Sums of squares for the gap of a qutrit chain with a matrix-product ground state

On an infinite chain with the states |0⟩, |1⟩, |2⟩, Ω has amplitudes ⋯A(s₁)A(s₂)⋯, where
A(0) = [[2,−3], [−1,0]]
A(1) = [[0,2], [−1,−1]]
A(2) = [[1,1], [0,−2]]
In H = Σhᵢ, each h projects 2 adjacent sites on the kernel of their density matrix in Ω. Bound the bulk gap Δ.

All bounds are rounded outwards (lower ones down, upper ones up). The percentage width comes from the printed bounds, as does the percentage after “at least”, which is rounded down.

The entries of A(s₁)A(s₂) give the 2-site states that occur in Ω:
(1,1): 7|00⟩ + 3|01⟩ + 2|02⟩ − 2|10⟩ − 2|11⟩ + |20⟩ − |21⟩ + |22⟩
(1,2): −6|00⟩ + 7|01⟩ + 8|02⟩ − 2|11⟩ − 4|12⟩ − 3|20⟩ + |21⟩ − |22⟩
(2,1): −2|00⟩ − |02⟩ − |10⟩ + |11⟩ − |12⟩ + 2|20⟩ + 2|21⟩
(2,2): 3|00⟩ − 2|01⟩ − |02⟩ + 3|10⟩ − |11⟩ + |12⟩ + 2|21⟩ + 4|22⟩
They span 4 of 9 dimensions. Products of length 2 span all 2×2 matrices and 3 sites have exactly 4 zero-energy states. So on any longer stretch those differ only by their end indices, and Ω is the infinite chain's only one. The range of h is the orthogonal complement, spanned by these orthogonal vectors (squared norms in brackets):
φ₁ = |10⟩ − |11⟩ + |20⟩ − |22⟩ (4)
φ₂ = 2|01⟩ − |02⟩ + |10⟩ + |11⟩ + |12⟩ (8)
φ₃ = |10⟩ + |11⟩ − 2|12⟩ + |20⟩ − 2|21⟩ + |22⟩ (12)
φ₄ = 2|01⟩ − 7|02⟩ − |10⟩ − 5|11⟩ − 5|12⟩ − 4|20⟩ (120)
φ₅ = 60|00⟩ − 16|01⟩ + 11|02⟩ + 38|10⟩ + 70|11⟩ − 65|12⟩ − 43|20⟩ + 60|21⟩ − 75|22⟩ (25620)

The transfer map E(X) = ΣA(s)XA(s)ᵀ is [[5,−5,−5,14], [−2,−2,1,−4], [−2,1,−2,−4], [2,1,1,5]] on X₁₁,X₁₂,X₂₁,X₂₂. From (x + 3)²(x − 1)(x − 11) = 0 its top eigenvalue is λ = 11, with left eigenvector L = [[5,−1], [−1,13]] and right R = [[4,−1], [−1,1]]. The next in modulus is −3, so the correlation length is 0.770.

Upper bound. Superpose, with phases zˣ = e^(ikx), the states in which site x has B in place of A, where B(0) = 3e₁₁ + 3e₁₂ − 2e₂₁ + e₂₂, B(1) = −e₂₂, B(2) = 2e₁₂ in matrix units eᵢⱼ. A term of H feels only the copies with B under it, and each φ contributes:
φ | N = ⟨φ|BA + zAB⟩ | tr(N†LNR)/‖φ‖²
φ₁ | (−2−3z)e₁₁ + (4+6z)e₁₂ + 3ze₂₁ + (−1−7z)e₂₂ | 1345/2 + (577/2) cos k
φ₂ | (−9−4z)e₁₁ + (9+2z)e₁₂ + (2−z)e₂₁ + (−3−3z)e₂₂ | 4115/8 + (1195/4) cos k
φ₃ | (2−3z)e₁₁ + 8ze₁₂ + (2+3z)e₂₁ + (−3−5z)e₂₂ | 445/2 + (593/6) cos k
φ₄ | −19e₁₁ + (27−30z)e₁₂ + (6−15z)e₂₁ + (3+31z)e₂₂ | 20673/40 − (3053/12) cos k
φ₅ | (227+525z)e₁₁ + (−441−270z)e₁₂ + (−198−390z)e₂₁ + (336+52z)e₂₂ | 1050.8 + 922.72 cos k
The sum 2977.0 + 1354.4 cos k, over λ²tr(LR) = 4235, is the energy per site: 0.3831 at k = π. Less their component 249/385 along Ω, copies 0,1,2,3 sites apart overlap by 0.821, 0.0452, 0.110, −0.0190, and the Fourier sum of all overlaps is the squared norm per site, 852/847. So Δ ≤ 0.381. The single mode Σₓe^(ikx)(Oₓ − ⟨O⟩)Ω with O = |0⟩⟨2| and k = π gives 0.595. Optimizing B on 1, 2, 3, 4, 5 sites (8, 24, 72, 216, 648 parameters, 1 s) gives Δ ≤ 0.3609, 0.35573, 0.355656, 0.355653, 0.355653 at k = π.

A short certificate, checked exactly, is M = 0.55{h₁,h₂} + 0.45{h₂,h₃} + {h₁,h₃} + 0.22h₁ + 0.4h₂ + 0.19h₃ ≥ 0, with h² = h. The anticommutators have total weight 1 at each distance up to 2, as in H², and farther terms commute and have products ≥ 0. So the translates of M add up to at most H² − 0.19H, and Δ ≥ 0.19.

Lower bounds. Let εₘ be the least nonzero level of m consecutive terms with open ends. Terms more than 1 apart commute, so their products are ≥ 0, and ‖h‖ ≤ 1. Squaring the block and adding its translates, as Knabe did, then gives Δ ≥ (mεₘ − 1)/(m − 1). Gosset and Mozgunov's weights j(m + 1 − j) on the terms give (25/21)(ε₄ − 1/5) at m = 4. More flexibly, a semidefinite program makes Σᵢⱼhᵢhⱼ/(m − |i − j|) − γΣhᵢ/m + Y⊗1 − 1⊗Y ≥ 0 on the block, where Y acts on the excited states of m − 1 terms, within each class of strings that they connect. Over all translates Y cancels and only distant products are missing, so H² ≥ γH and Δ ≥ γ.
m | largest matrix | εₘ ≥ | Knabe | Gosset–Mozgunov | unknowns in Y | γ | seconds
2 | 27 | 0.4487 | none | none | 15 | 0.103 | 0.02
3 | 81 | 0.4221 | 0.133 | 0.169 | 276 | 0.3509 | 0.08
4 | 243 | 0.4003 | 0.2004 | 0.238 | 3003 | 0.355599 | 6

What mattered at m = 3. Each version of that inequality is limited by a worst block state (uncertified), whose products at distance 0, 1, … add up to about the best γ, in units of its energy. With Y = 0 it has 14, 50, 36% of its energy on successive terms, whereas Y forces equal shares.
version | products by distance | γ
Y = 0 | 1.000, −0.864, 0.004 | 0.140
no products beyond distance 1 | 1.000, −0.839 | 0.161
full | 1.000, −0.670, 0.021 | 0.3509

So 0.355599 ≤ Δ ≤ 0.355653, a width of 0.015% of the upper bound. The level ε₄ exceeds Δ by at least 12%. A ring of 9 sites has gap 0.375 (uncertified), but these bounds are for the infinite chain.